Order of two Bloch levels at k = (1/2, 1/2, 0) in a base-centred orthorhombic lattice with space group Cmcm

A particle in the infinite continuum has H = −∇² + V, with

V = −0.3 C₁ + 0.2 C₂
C₁ = cos x cos y
C₂ = cos x sin y sin z

The coordinates are the phases bᵢ·r of the conventional cell's reciprocal basis, so ∇² = ∂x² + 0.75∂y² + 1.25∂z², with energies in units of ħ²b₁²/2m. Reciprocal vectors G = (h, j, l) have integer entries with h + j even, and |G|² = h² + 0.75j² + 1.25l².

At Bloch vector k = (1/2, 1/2, 0), sector A is even under (x, y, z) → (x, y, −z + π), and odd under (−x, −y, −z). Sector B is even under (−x, −y, −z) and (x, y, −z + π). Bound their lowest levels, E_A and E_B, and Δ = E_B − E_A.

Bounds are rounded outwards (lower ones down, upper ones up). Percentages, and bounds on Δ for this V, come from the printed numbers.

Term by term V ≥ −(0.3×1 + 0.2×1) = −0.5, and subdividing the cell proves V ≥ v = −0.361.

Sector A has symmetrized waves of kinetic energy 0.4375, 1.6875, 1.9375, …, of which twelve are needed.

function | kinetic energy t | mean square
f₁ = sin(x/2 + y/2) | 0.4375 | 1/2
f₂ = cos(x/2 + y/2) sin z | 1.6875 | 1/4
f₃ = sin(x/2 − 3y/2) | 1.9375 | 1/2
f₄ = sin(3x/2 − y/2) | 2.4375 | 1/2
f₅ = cos(x/2 − 3y/2) sin z | 3.1875 | 1/4
f₆ = cos(3x/2 − y/2) sin z | 3.6875 | 1/4
f₇ = sin(3x/2 + 3y/2) | 3.9375 | 1/2
f₈ = sin(x/2 + 5y/2) | 4.9375 | 1/2
f₉ = cos(3x/2 + 3y/2) sin z | 5.1875 | 1/4
f₁₀ = cos(x/2 + 5y/2) sin z | 6.1875 | 1/4
f₁₁ = sin(3x/2 − 5y/2) | 6.9375 | 1/2
f₁₂ = cos(3x/2 − 5y/2) sin z | 8.1875 | 1/4

C₁f₁ = −(1/4) f₁ − (1/4) f₃ + (1/4) f₄ + (1/4) f₇
C₂f₁ = (1/4) f₂ − (1/4) f₅ + (1/4) f₆ − (1/4) f₉
Vf₁ = 0.075 f₁ + 0.05 f₂ + 0.075 f₃ − 0.075 f₄ − 0.05 f₅ + 0.05 f₆ − 0.075 f₇ − 0.05 f₉
C₁f₃ = −(1/4) f₁ + (1/4) f₄ − (1/4) f₈ + (1/4) f₁₁
C₂f₃ = −(1/4) f₂ − (1/4) f₆ + (1/4) f₁₀ + (1/4) f₁₂
Vf₃ = 0.075 f₁ − 0.05 f₂ − 0.075 f₄ − 0.05 f₆ + 0.075 f₈ + 0.05 f₁₀ − 0.075 f₁₁ + 0.05 f₁₂

So f₁ has energy θ = 0.4375 + 0.075 = 0.5125, and squared couplings (after normalization) w₂ = 0.05²/2 = 0.00125, w₃ = 0.075² = 0.005625, w₄ = 0.075² = 0.005625, w₅ = 0.05²/2 = 0.00125, w₆ = 0.05²/2 = 0.00125, w₇ = 0.075² = 0.005625 and w₉ = 0.05²/2 = 0.00125. Orthogonal to f₁ and f₃, H ≥ t + v ≥ 1.6875 − 0.361 = 1.3265. So E = 0.5005 is a lower bound if the Schur complement of H − E on f₁ and f₃ is nonnegative. Each other function lowers that by at most the product of its couplings over t + v − E, which leaves 1/2 × [[a, b], [b, c]], with
a = 0.012 − 0.00125/0.826 − 0.005625/1.576 − 0.00125/2.326 − 0.00125/2.826 − 0.005625/3.076 − 0.00125/4.326 ≥ 0.00382
c = 1.437 − 0.00125/0.826 − 0.005625/1.576 − 0.00125/2.826 − 0.005625/4.076 − 0.00125/5.326 − 0.005625/6.076 − 0.00125/7.326 ≥ 1.42876
|b| = |0.075 + 0.00125/0.826 − 0.005625/1.576 + 0.00125/2.826| ≤ 0.07339
As a > 0 and ac ≥ b², E_A ≥ 0.5005. From above, f₁ + u f₃ has energy (0.5125 + 0.15 u + 1.9375 u²)/(1 + u²), and u = −0.052 gives E_A ≤ 0.5086.

Sector B starts at t = 0.4375, 1.6875, 1.9375, …, of which twelve are needed.

function | t | mean square
g₁ = cos(x/2 + y/2) | 0.4375 | 1/2
g₂ = sin(x/2 + y/2) sin z | 1.6875 | 1/4
g₃ = cos(x/2 − 3y/2) | 1.9375 | 1/2
g₄ = cos(3x/2 − y/2) | 2.4375 | 1/2
g₅ = sin(x/2 − 3y/2) sin z | 3.1875 | 1/4
g₆ = sin(3x/2 − y/2) sin z | 3.6875 | 1/4
g₇ = cos(3x/2 + 3y/2) | 3.9375 | 1/2
g₈ = cos(x/2 + 5y/2) | 4.9375 | 1/2
g₉ = sin(3x/2 + 3y/2) sin z | 5.1875 | 1/4
g₁₀ = sin(x/2 + 5y/2) sin z | 6.1875 | 1/4
g₁₁ = cos(3x/2 − 5y/2) | 6.9375 | 1/2
g₁₂ = sin(3x/2 − 5y/2) sin z | 8.1875 | 1/4

C₁g₁ = (1/4) g₁ + (1/4) g₃ + (1/4) g₄ + (1/4) g₇
C₂g₁ = (1/4) g₂ − (1/4) g₅ − (1/4) g₆ + (1/4) g₉
Vg₁ = −0.075 g₁ + 0.05 g₂ − 0.075 g₃ − 0.075 g₄ − 0.05 g₅ − 0.05 g₆ − 0.075 g₇ + 0.05 g₉
C₁g₃ = (1/4) g₁ + (1/4) g₄ + (1/4) g₈ + (1/4) g₁₁
C₂g₃ = −(1/4) g₂ + (1/4) g₆ + (1/4) g₁₀ − (1/4) g₁₂
Vg₃ = −0.075 g₁ − 0.05 g₂ − 0.075 g₄ + 0.05 g₆ − 0.075 g₈ + 0.05 g₁₀ − 0.075 g₁₁ − 0.05 g₁₂

Here θ = 0.4375 − 0.075 = 0.3625, and w₂ = 0.05²/2 = 0.00125, w₃ = 0.075² = 0.005625, w₄ = 0.075² = 0.005625, w₅ = 0.05²/2 = 0.00125, w₆ = 0.05²/2 = 0.00125, w₇ = 0.075² = 0.005625 and w₉ = 0.05²/2 = 0.00125. Keeping g₁ and g₃, with E = 0.3512 below 1.6875 − 0.361:
a = 0.0113 − 0.00125/0.9753 − 0.005625/1.7253 − 0.00125/2.4753 − 0.00125/2.9753 − 0.005625/3.2253 − 0.00125/4.4753 ≥ 0.0038
c = 1.5863 − 0.00125/0.9753 − 0.005625/1.7253 − 0.00125/2.9753 − 0.005625/4.2253 − 0.00125/5.4753 − 0.005625/6.2253 − 0.00125/7.4753 ≥ 1.5787
|b| = |−0.075 + 0.00125/0.9753 − 0.005625/1.7253 + 0.00125/2.9753| ≤ 0.07656
As a > 0 and ac ≥ b², E_B ≥ 0.3512. From above, g₁ + u g₃ has energy (0.3625 − 0.15 u + 1.9375 u²)/(1 + u²), and u = 0.048 gives E_B ≤ 0.3590.

So far −0.1574 ≤ Δ ≤ −0.1415, which already puts B lower. Now let P project on a sector's n functions of least kinetic energy, listed above or not. Ritz's upper bound ignores the rest. Schur's lower bound keeps the couplings to them, but lowers V to −0.361 among them. Aronszajn's lowers W = V + 0.361 ≥ 0 to WP(PWP)⁻¹PW, and also bounds the second level, which Temple's inequality needs.

sector | n | Ritz (upper) | Schur | Aronszajn | Temple | (upper − best lower)/splitting | time
A | 1 | 0.513 | 0.499 | 0.499 | 0.485 | 9.4% | 4 ms
A | 3 | 0.5074 | 0.5010 | 0.5011 | 0.4940 | 4.2% | 4 ms
A | 7 | 0.50228 | 0.50200 | 0.50200 | 0.50120 | 0.19% | 5 ms
A | 16 | 0.5020295 | 0.5020267 | 0.5020267 | 0.5020093 | 0.0019% | 5 ms
B | 1 | 0.363 | 0.350 | 0.350 | 0.339 | 8.7% | 4 ms
B | 3 | 0.3582 | 0.3515 | 0.3517 | 0.3469 | 4.3% | 4 ms
B | 7 | 0.35274 | 0.35241 | 0.35241 | 0.35168 | 0.22% | 4 ms
B | 16 | 0.3524399 | 0.3524370 | 0.3524370 | 0.3524234 | 0.0019% | 5 ms

Hence −0.1495925 ≤ Δ ≤ −0.1495868, and B is lower. Among all the levels at this k (uncertified), E_A is band 2 and E_B is band 1.

First-order perturbation theory gives Δ = −0.15. Second order gives 0.5125 − 0.00125/1.25 − 0.005625/1.5 − 0.005625/2 − 0.00125/2.75 − 0.00125/3.25 − 0.005625/3.5 − 0.00125/4.75 ≈ 0.502228 for A, which is provably too high, by about 0.13% of |Δ|. For B it gives 0.3625 − 0.00125/1.25 − 0.005625/1.5 − 0.005625/2 − 0.00125/2.75 − 0.00125/3.25 − 0.005625/3.5 − 0.00125/4.75 ≈ 0.352228, which is provably too low, by about 0.14% of |Δ|.

With λV in place of V, second order predicts Δ ≈ −0.15 λ.

λ | predicted | certified Δ
−1 | 0.150 | [0.149, 0.150]
0.25 | −0.0375 | [−0.0375, −0.0374]
0.5 | −0.0750 | [−0.0750, −0.0749]
1 | −0.150 | [−0.150, −0.149]
2 | −0.300 | [−0.297, −0.296]
4 | −0.600 | [−0.569, −0.568]